A ±J spin glass on the Shastry–Sutherland lattice, repeating every 16 sites

The infinite Shastry–Sutherland lattice has sites (1,−2), (−2,−1), (2,1), (−1,2), repeated with periods (6,0) and (0,6), with metric R² = x² + y². Spins σ = ±1 have H = −Σ J σσ′, with bonds on the pairs at R² = 8 and those at 10. The couplings have periods (12,0) and (0,12). A cell's sites are a (1,−2), b (7,−2), c (−2,−1), d (4,−1), e (2,1), f (8,1), g (−1,2), h (5,2), i (1,4), j (7,4), k (−2,5), l (4,5), m (2,7), n (8,7), o (−1,8), p (5,8). Two letters name a bond, which may cross into the next cell. Unless listed, J = 1.

Sample 1: J = −1 on ac, am, fj, gi, hj, jn, ko, mp.
Sample 2: J = −1 on ae, ao, bc, bd, cf, de, dh, eg, fg, fj, hj, ik, jk, jn, kn, lm, lp, mp.
Sample 3: J = −1 on ac, am, bf, bp, co, hj, kn, ko, lp, mp.
Sample 4: J = −1 on cg, co, hl, il, jn, kn, lp.

Bound each sample's ground-state energy per cell, E₀, over all configurations of the infinite lattice.

Per cell, E = −S + 2W, where S is the sum of the strengths |J|, and W is that sum over the broken (positive) terms. A loop with a negative product of J is frustrated: it must break a bond. If such loops are weighted so that those through each term add to at most its strength, their total weight is at most W. Those tried here repeat no letter, and loops must close in the infinite lattice.

Sample 1 has S = 40. Its shortest candidates have 3 terms (aco, amo, egi, gik, hjl, jkn, kno, lmp), and the best weights give W ≥ 5. Breaking ao, gi, hj, kn, lm in every cell would pay for these, but gives acge no break. Allowing up to 4, 5, 6 terms (14, 26, 64 candidates) gives 13/2, 13/2, 7.
The certificate puts weight 1/2 on amo, aco, egi, gik, hjl, jkn, kno, lmp, acge, fgkj, ikom, adplim, ehfjli, hjnpml. So E₀ ≥ −40 + 2·7 = −26.
Setting σ = +1 only on j breaks ac, am, gi, jk, jl, ko, mp, so W = 7 and E₀ = −26. The shortest loops proved 71% of W. A ground state can break terms with spare strength only at zero density, and here these are ad, ae, bc, bd, bf, bn, bp, cf, cg, co, de, dh, dp, eh, fg, fh, no, np.

Sample 2 has S = 40. Its shortest candidates have 3 terms (aco, amo, bdp, egi, gik, hjl, ilm, jkn, kno, lmp), and the best weights give W ≥ 6. Breaking ao, bd, gi, hj, kn, lm in every cell would pay for these, but gives adpm no break. Allowing up to 4, 5 terms (16, 30 candidates) gives 15/2, 8.
The certificate puts weight 1 on bdp; 1/2 on amo, aco, egi, gik, ilm, jkn, kno, lmp, bcon, fgkj, fhlj, ikom, ehjli, hjnpl. So E₀ ≥ −40 + 2·8 = −24.
Setting σ = −1 only on b, e, f, h, i, l, n, p breaks ao, dp, gi, im, jk, jl, lp, no, so W = 8 and E₀ = −24. The shortest loops proved 75% of W. Strength is spare on ac, ad, ae, am, bc, bf, bn, cf, cg, de, dh, eg, eh, fg, fh, mp, np.

Sample 3 has S = 40. Its shortest candidates have 3 terms (amo, bcf, bdp, bnp, fhj, hjl, jkn), and the best weights give W ≥ 5. Breaking am, bc, bp, hj, jk in every cell would pay for these, but gives acge no break. Allowing up to 4, 5, 6 terms (15, 31, 73 candidates) gives 13/2, 41/6, 7.
The certificate puts weight 1 on bnp, hjl, jkn, bdhf, ikom, aegfco, acgied. So E₀ ≥ −40 + 2·7 = −26.
Setting σ = +1 only on n, o, p, and reversing all spins with each step of (0,12), breaks ac, bf, bp, co, hj, jn, mo, so W = 7 and E₀ = −26. The shortest loops proved 71% of W. Strength is spare on am, bc, dp, eh, fj, gk, il, lm, lp, mp, no.

Sample 4 has S = 40. Its shortest candidates have 3 terms (aco, cfg, hjl, ilm, kno, lmp), and the best weights give W ≥ 5. Breaking ac, cf, hj, kn, lm in every cell would pay for these, but gives bcon no break. Allowing up to 4, 5, 6 terms (12, 24, 60 candidates) gives 5, 11/2, 6.
The certificate puts weight 1/2 on hjl, ilm, lmp, acom, bcgf, jkon, cfjkg, hjnpl, iknom, aegfco, acbnko, ehfjli. So E₀ ≥ −40 + 2·6 = −28.
Setting σ = +1 only on l breaks cg, co, jl, jn, kn, lm, so W = 6 and E₀ = −28. The shortest loops proved 83% of W. Strength is spare on ad, ae, am, bd, bf, bn, bp, de, dh, dp, eg, eh, ei, fh, gi, gk, ik, mp, np.

All this took 0.4 s, with the cell's loops already listed.